Lowest level of a nonomino with repulsive and attractive walls

· · A B C
D E F G ·
H I · · ·

In the union of these 9 unit squares, a particle has the energy ∫|∇ψ|² + ∮αψ², so that ∂ψ/∂n + αψ = 0 on the boundary. Here α = −1.5 along the left of DH; and α = 5 on every other wall. Bound the lowest eigenvalue λ, in the continuum, and decide its sign. How does λ respond to a change of one wall?

Bounds are rounded outwards (lower ones down, upper ones up). Gaps come from the printed numbers.

A constant ψ gives λ ≤ (5×14 − 1.5×2)/9 = 67/9. Along a straight run of squares, the energy per unit probability is at least the lowest level of an interval with the same length and end coefficients.

direction | runs | length | α at the ends | level ≥
along x | ABC | 3 | 5, 5 | 0.8560
along x | DEFG | 4 | −1.5, 5 | −2.2500
along x | HI | 2 | −1.5, 5 | −2.2379
along y | AF, BG, DH, EI | 2 | 5, 5 | 1.7261
along y | C | 1 | 5, 5 | 5.2187

No square's two runs are cheaper than D's, so slicing gives λ ≥ −0.5239.

From above, try a piecewise bilinear ψ with these corner values:

 ·  ·  0  0  0  0
 5  1  0  0  0  0
20  4  0  0  0  ·
 5  1  0  ·  ·  ·

Summed over A to I, ∫|∇ψ|² = (0 + 0 + 0 + 1230 + 60 + 0 + 0 + 1230 + 60)/6 = 430 and ∫ψ² = (0 + 0 + 0 + 2604 + 84 + 0 + 0 + 2604 + 84)/36 = 448/3. The integral of ψ² is 350 where α = −1.5 and 64/3 where α = 5. So λ ≤ 5/64 ≤ 0.07813.

Hersch's method gives each shared edge its own number p, and adds p∫ψ² over that edge to the energy on one side and −p∫ψ² on the other, which changes nothing in total. Each square then separates into intervals with these Robin coefficients at their ends (α at walls), and λ is at least the lowest square's level. The table gives each interval's two coefficients and its ground state, with rounded constants and coordinates measured within the square, and adds up the exact levels, each rounded down.

square | x ends: ground state | y ends: ground state | level ≥
A | (5, 1.67): sin(1.92x + 0.37) | (−2.07, 5): sinh(2.04(1−y) + 0.43) | 3.6864 − 4.1651 = −0.4787
B | (−1.67, 2.4): sinh(1.65(1−x) + 0.84) | (0.3, 5): sin(1.48(1−y) + 0.29) | −2.7130 + 2.1971 = −0.5159
C | (−2.4, 5): sinh(2.39(1−x) + 0.52) | (5, 5): sin(2.28y + 0.43) | −5.6914 + 5.2187 = −0.4727
D | (−1.5, 1.55): sinh(1.50(1−x) + 2.0) | (0, 5): cos(1.31y) | −2.2423 + 1.7261 = −0.5162
E | (−1.55, 2.1): sinh(1.53(1−x) + 0.92) | (0.06, 5): sin(1.35(1−y) + 0.26) | −2.3320 + 1.8258 = −0.5062
F | (−2.1, 1.42): cosh(2.11(1−x) + 0.81) | (5, 2.07): sin(1.99y + 0.38) | −4.4609 + 3.9800 = −0.4809
G | (−1.42, 5): sinh(1.30(1−x) + 0.27) | (5, −0.3): sin(1.09y + 0.21) | −1.6947 + 1.1825 = −0.5122
H | (−1.5, 1.55): sinh(1.50(1−x) + 2.0) | (5, 0): cos(1.31(1−y)) | −2.2423 + 1.7261 = −0.5162
I | (−1.55, 5): sinh(1.46(1−x) + 0.30) | (5, −0.06): sin(1.27y + 0.25) | −2.1354 + 1.6236 = −0.5118

Hence λ ≥ −0.5162, set by D and H. Subdividing tightens this. Each row below uses the optimal p on its grid for the lower bound, and Rayleigh–Ritz with piecewise biquadratic functions for the upper one. The best trial state's kinetic energy is 3.48. Graded parts grow as 1:3:5:… from both ends.

parts per side | numbers p | functions | lower | upper | gap/kinetic energy | time
1 | 10 | 53 | −0.5158 | −0.4973 | 0.53% | 9 ms
2 equal | 56 | 177 | −0.5152 | −0.5133 | 0.055% | 20 ms
4 graded | 256 | 641 | −0.51483 | −0.51442 | 0.012% | 40 ms
8 graded | 1088 | 2433 | −0.514738 | −0.514684 | 0.0016% | 0.1 s
16 graded | 4480 | 9473 | −0.5147149 | −0.5147052 | 0.00028% | 0.5 s

The attraction pulls λ below zero, which row 1 above is the first to prove.

With a single wall changed, the same two methods give these enclosures of λ, for seven of the ten walls.

wall | α | lower | upper
left of DH | −1.5 → 0 | 2.165 | 2.167
bottom of C | 5 → 0 | −0.5148 | −0.5147
bottom of FG | 5 → 0 | −0.5174 | −0.5173
right of G | 5 → 0 | −0.5148 | −0.5147
left of A | 5 → 0 | −0.5150 | −0.5149
top of DE | 5 → 0 | −1.732 | −1.731
bottom of HI | 5 → 0 | −1.729 | −1.728